Delsarte–Yudin and Cohn–Woo three-point bounds for 5 particles on the sphere S² with the Riesz repulsion 1/r⁵

N = 5 classical particles lie on the unit sphere in ℝ³, and r is the chord between two. The energy E sums 1/r⁵ over all 10 pairs, and E₀ is its minimum.

Bounds are rounded outwards (lower ones down, upper ones up). The percentages that pairs and triples leave or close come from the printed bounds.

With t = x·y = 1 − r²/2, a pair has f(t) = 1/(2 − 2t)^(5/2). The zonal polynomials of S² are P₁ = t, P₂ = (3t² − 1)/2, P₃ = (5t³ − 3t)/2, P₄ = (35t⁴ − 30t² + 3)/8, … By the addition theorem, each structure factor S_k = 1 + (2/5) Σ_pairs P_k(t) is a sum of squares. For h = Σ c_k P_k,
E = 12.5 c₀ − 2.5 h(1) + Σ_pairs (f − h) + 2.5 Σ_(k≥1) c_k S_k,
so E₀ ≥ 12.5 c₀ − 2.5 h(1) if h ≤ f and c₁, c₂, … ≥ 0.

Where should h touch f? The uniform moments are ⟨t^j⟩ = 0, 1/3, 0, … If S₁ to S_m vanished, a particle's 4 partners would have Σ t^j = 5⟨t^j⟩ − 1 = −1, 2/3, −1, … up to j = m. Rule m, the Gauss or Radau quadrature for these sums, puts w partners at each root t of a polynomial. As f's derivatives are nonnegative, its Hermite interpolant there is an h ≤ f. Each has c_k ≥ 0, and proves E₀ ≥ 2.5 Σ w f. The last column is the rule's own 1 + Σ w P_(m+1)(t), which no real configuration can make negative. All entries are calculated from the unrounded t and w.
m | polynomial | t (w) | f(t) | lower bound | S_(m+1)
1 | 4t + 1 | −1/4 (4) | 0.1012 | 1.011 | −0.63
2 | (t + 1)(9t + 1) | −1 (0.63), −1/9 (3.38) | 0.03125, 0.1358 | 1.1949 | 0.93
At m = 3, 3t² + 6t + 1 has a root outside (−1, 1). Rule 2 has S₄ = 2.7, S₅ = −0.29, S₆ = 0.83, S₇ = 1.1, S₈ = 2.2. Imposing S_k ≥ 0 up to k = 14 gives 1.2007.

For an explicit h of degree 2, round the nodes to −1, −0.1, −0.1 (doubled where h is tangent). Calculated unrounded and shown to 5 decimals, f's divided differences are
order 0: 0.03125, 0.1393, 0.1393
order 1: 0.12005, 0.31659
order 2: 0.21837
h = 0.03125 + 0.12005(t + 1) + 0.21837(t + 1)(t + 0.1)
= 0.17314 + 0.36026t + 0.21837t²
= 0.24593 + 0.36026 P₁ + 0.14558 P₂.
Here f − h = (t + 1)(t + 0.1)² f⁽³⁾(ξ)/6 ≥ 0, h(1) = 0.75177 and E₀ ≥ 1.194.

Could real particles follow rule 2? Call its shells A, B. The polynomials ℓ_a = Σ ℓ_ak P_k that are 1 on shell a and 0 on the others are −0.125 − 1.125 P₁, 1.125 + 1.125 P₁. Sums of their products would be uniform averages, so a pair in shell c, at t, would carry 5 Σ ℓ_ak ℓ_bk P_k(t)/n_k − ℓ_a(1)δ_bc − ℓ_b(1)δ_ac triangles with the other sides a and b, where n_k = 1, 3 counts harmonics. The table uses the unrounded t and ℓ.
ab on c | Gram determinant | count
AA on A | −4 | 0.469
AB on A | −1.235 | −0.844
BB on A | −0.049 | 4.219
AA on B | −1.235 | −0.156
AB on B | −0.049 | 0.781
BB on B | 0.96 | 1.594
The count is negative for AB on A and AA on B. The count is positive, although a negative determinant forbids the triangle, for AA on A, BB on A and AB on B.

For three distinct particles x, y, z let u = x·y, v = x·z, p = y·z − uv and q = (1 − u²)(1 − v²). The zonal polynomials of the azimuths about x become Q₀ = 1, Q₁ = p, Q₂ = 2p² − q, Q₃ = 4p³ − 3pq, Q₄ = 8p⁴ − 8p²q + q², Q₅ = 16p⁵ − 20p³q + 5pq², … Averaged over triples, M_k[i, j] = 3⟨u^i v^j Q_k⟩ + ⟨u^(i+j) (1 − u²)^k⟩ is positive semidefinite, by the same addition theorem, and the Gram determinant requires q ≥ p². A semidefinite program adds this up to total degree D, and interval arithmetic verifies its bound.
D | moments | nearest shells t (w) with w > 0.06, uncertified | lower bound | seconds
4 | 10 | −1 (0.6), −0.47 (0.6), −0.05 (2.8) | 1.2476 | 0.1
6 | 22 | −1 (0.4), −0.69 (0.6), −0.15 (1.4), 0.01 (1.6) | 1.27694 | 0.2
8 | 40 | −1 (0.4), −0.5 (1.1), −0.005 (2.4) | 1.2842723 | 0.8
10 | 66 | −1 (0.4), −0.5 (1.2), 0 (2.4) | 1.28436025 | 1.8

The best of 1000 numerical descents has, numerically, the point group D3h and 2 kinds of site (3 + 2). Its pairs lie at t = −1 (×1), −1/2 (×3), 0 (×6), where f = 0.03125, 0.06415, 0.1768. Its verified energy gives 1.28436025 ≤ E₀ ≤ 1.28436027. Pairs alone leave 6.5% of the upper bound. Triples close 56.1% of that at D = 4, 91.1% at D = 6, 99.9% at D = 8 and over 99.9% at D = 10, leaving under 10⁻⁵%.

At D = 6 the gain over pairs (uncertified) falls to 90% without q ≥ p², 93% without M₀, 29% without M₁ and 39% without M₂. It stays above 95% without M₃. At D = 10, no pair's slack can exceed the gap, so interval bounds on it show that a ground state has every r in [1.414, 1.415], [1.731, 1.733] or [1.999, 2].